A Delsarte–Yudin test of the harmonic frame {0, 1, 3, 9, 12, 16} modulo 30 as a ground state of 1/r⁴ on ℂP⁵

N = 30 pure states of a system with 6 levels act as classical particles. Unit vectors x and y have the distance r = √(1 − |⟨x,y⟩|²). The energy E sums 1/r⁴ over all 435 pairs, and E₀ is its minimum. The candidate is the states with amplitudes ω^(ja)/√6, where ω = exp(2πi/30), a runs over 0, 1, 3, 9, 12, 16, and j = 0, …, 29.

Bounds are rounded outwards (lower ones down, upper ones up). Unlike other decimals, differences from a bound (also as percentages) use its printed value.

Among the a, the differences 1, 2, …, 15 modulo 30 occur 1, 1, 2, 1, 0, 1, 1, 1, 2, 0, 1, 1, 1, 1, 2 times. So |Σ ω^(ja)|² = 5, 7, 5, 7, 0, 1, 5, 7, 5, 12, 5, 1, 5, 7, 0 for j = 1, …, 15, and dividing by 36 gives the squared overlaps.

With t = |⟨x,y⟩|², a pair has f(t) = 1/(1 − t)². The zonal polynomials of ℂP⁵ are P₁ = (6t − 1)/5, P₂ = (28t² − 14t + 1)/15, P₃ = (120t³ − 108t² + 24t − 1)/35, … Decimals are calculated from unrounded values, and then rounded.
t | partners n | f | P₁ | P₂ | P₃
0 | 3 | 1 | −1/5 | 1/15 | −1/35
1/36 | 4 | 1296/1225 | −1/6 | 41/972 | −23/1944
5/36 | 12 | 1296/961 | −1/30 | −131/4860 | 1111/68040
7/36 | 8 | 1296/841 | 1/30 | −43/972 | 181/13608
1/3 | 2 | 9/4 | 1/5 | −1/27 | −1/63
So E/N = ½ Σ n f = 20.1216. The candidate's structure factors S_k = 1 + Σ n P_k are S₁ = 0, S₂ = 50/81, S₃ = 215/189, so it's a 1-design. Any configuration's S_k are sums of squares, and for h = Σ c_k P_k,
2E/N = 30c₀ − h(1) + Σ n (f − h) + Σ_(k≥1) c_k S_k.
A bound needs h ≤ f and c₁, c₂, … ≥ 0.

With S₁ = 0 the 29 partners have the mean t = 4/29, so Jensen's inequality suggests a tangent there. At t = 4/29, f = 841/625 and f′ = 48778/15625, so the tangent is h = 13456/9375 + (24389/9375) P₁. The slack f − h = (841/15625)(t − 4/29)²(83 − 58t)/(1 − t)² is nonnegative on [0, 1). Hence E₀/N ≥ (30c₀ − h(1))/2 = (30 × 13456/9375 − 2523/625)/2, and
19.511 ≤ E₀/N ≤ 20.122.

These bounds differ by 0.611, which is 15% of the 4.05 saved over random positions. Of the slack, 20.9% comes from t = 0, 18.4% from t = 1/36, under 0.1% from t = 5/36, 12.5% from t = 7/36 and 48.2% from t = 1/3. The candidate is not a ground state: numerical descent reaches a verified E/N ≤ 19.541, which is below the candidate's E/N by 0.581, or 95% of the gap. So 19.511 ≤ E₀/N ≤ 19.541.